Delsarte–Yudin bounds for 5 particles on a circle with the double-Gaussian potential exp(−1.5r²) − 0.25 exp(−0.375r²)

N = 5 classical particles lie on the unit circle in ℝ², and r is the chord between two. The energy E sums exp(−1.5r²) − 0.25 exp(−0.375r²) over all 10 pairs, and E₀ is its minimum. Particles may coincide.

Bounds, including those on the energy's second difference in N, are rounded outwards (lower ones down, upper ones up). Gaps and the slack on the trial come from the printed bounds.

Write exp(−1.5r²) − 0.25 exp(−0.375r²) as f(t), with t = x·y = 1 − r²/2. For a pair at the angle θ put P_k(t) = cos kθ. By the addition theorem, each structure factor S_k = 1 + (2/5) Σ_pairs P_k(t) is a sum of squares. For h = Σ c_k P_k,
E = 12.5 c₀ − 2.5 h(1) + Σ_pairs (f − h) + 2.5 Σ_(k≥1) c_k S_k,
so E₀ ≥ 12.5 c₀ − 2.5 h(1) if h ≤ f and c₁, c₂, … ≥ 0. Numerically f = 0.108 + 0.299 P₁ + 0.206 P₂ + 0.0934 P₃ + 0.0322 P₄ + 0.00907 P₅ + 0.00216 P₆ + 0.000445 P₇ + (8.10×10⁻⁵) P₈ + … No coefficient with 1 ≤ k ≤ 20 is below −10⁻⁵.

Linear programs find h, and interval arithmetic proves h ≤ f. The dual optimum (uncertified) gives a particle w partners at each contact point t, and its first negative S_k shows the least degree worth trying next.
degree | t (w) with w ≥ 0.01 | f(t) | lower bound | next S_k ≤ −0.002 (k ≤ 30) | seconds
1 | −0.232 (4) | −0.074 | −0.745 | S₂ = −2.6 | 0.03
2 | −1 (1.4), 0.167 (2.6) | −0.053, −0.052 | −0.523 | S₃ = −1.7 | 0.06
3 | −0.809 (2), 0.309 (2) | −0.06, −0.023 | −0.4152769 | – | 0.04

The best of 300 descents has, numerically, the same distances around every particle. Its pairs lie at t = −0.809 (×5), 0.309 (×5), where f = −0.05998, −0.02308 (at the unrounded t). Its S_k start 0, 0, 0, 0, 5.0, 0, 0, 0. Its verified energy gives −0.4152769 ≤ E₀ ≤ −0.4152768. Random positions average 1.077, so the correlation energy (the amount that the upper bound saves) is 1.492. Relative to the correlation energy, the gap is 22% at degree 1, 7.2% at 2 and under 0.0001% at 3.

A short certificate is exactly
h = 0.0417 + 0.183 P₁ + 0.117 P₂ + 0.033 P₃,
with h ≤ f proved on 12 subintervals. It has h(1) = 0.3747 against f(1) = 0.75, so E₀ ≥ −0.415500. Its slack on the trial is 0.000223. From unrounded values, the S_k supply under 0.1% of that. The table shares out the rest, assigning the trial's pairs to the nearest local minimum of f − h.
t | P₁, P₂, P₃ | f | h | pairs | share of slack
−0.811 | −0.811, 0.315, 0.299 | −0.0599 | −0.0599 | 5 | 45.6%
0.311 | 0.311, −0.807, −0.813 | −0.0225 | −0.0226 | 5 | 54.4%

The same h gives E₀ ≥ 0.02085N² − 0.18735N for every N.
N | lower | upper
3 | −0.375 | −0.210
4 | −0.4158 | −0.3798
5 | −0.415500 | −0.4152768
6 | −0.374 | −0.272
7 | −0.290 | 0.025
With the best bounds for 5, this puts E₀(6) − 2E₀(5) + E₀(4) between 0.04 and 0.18.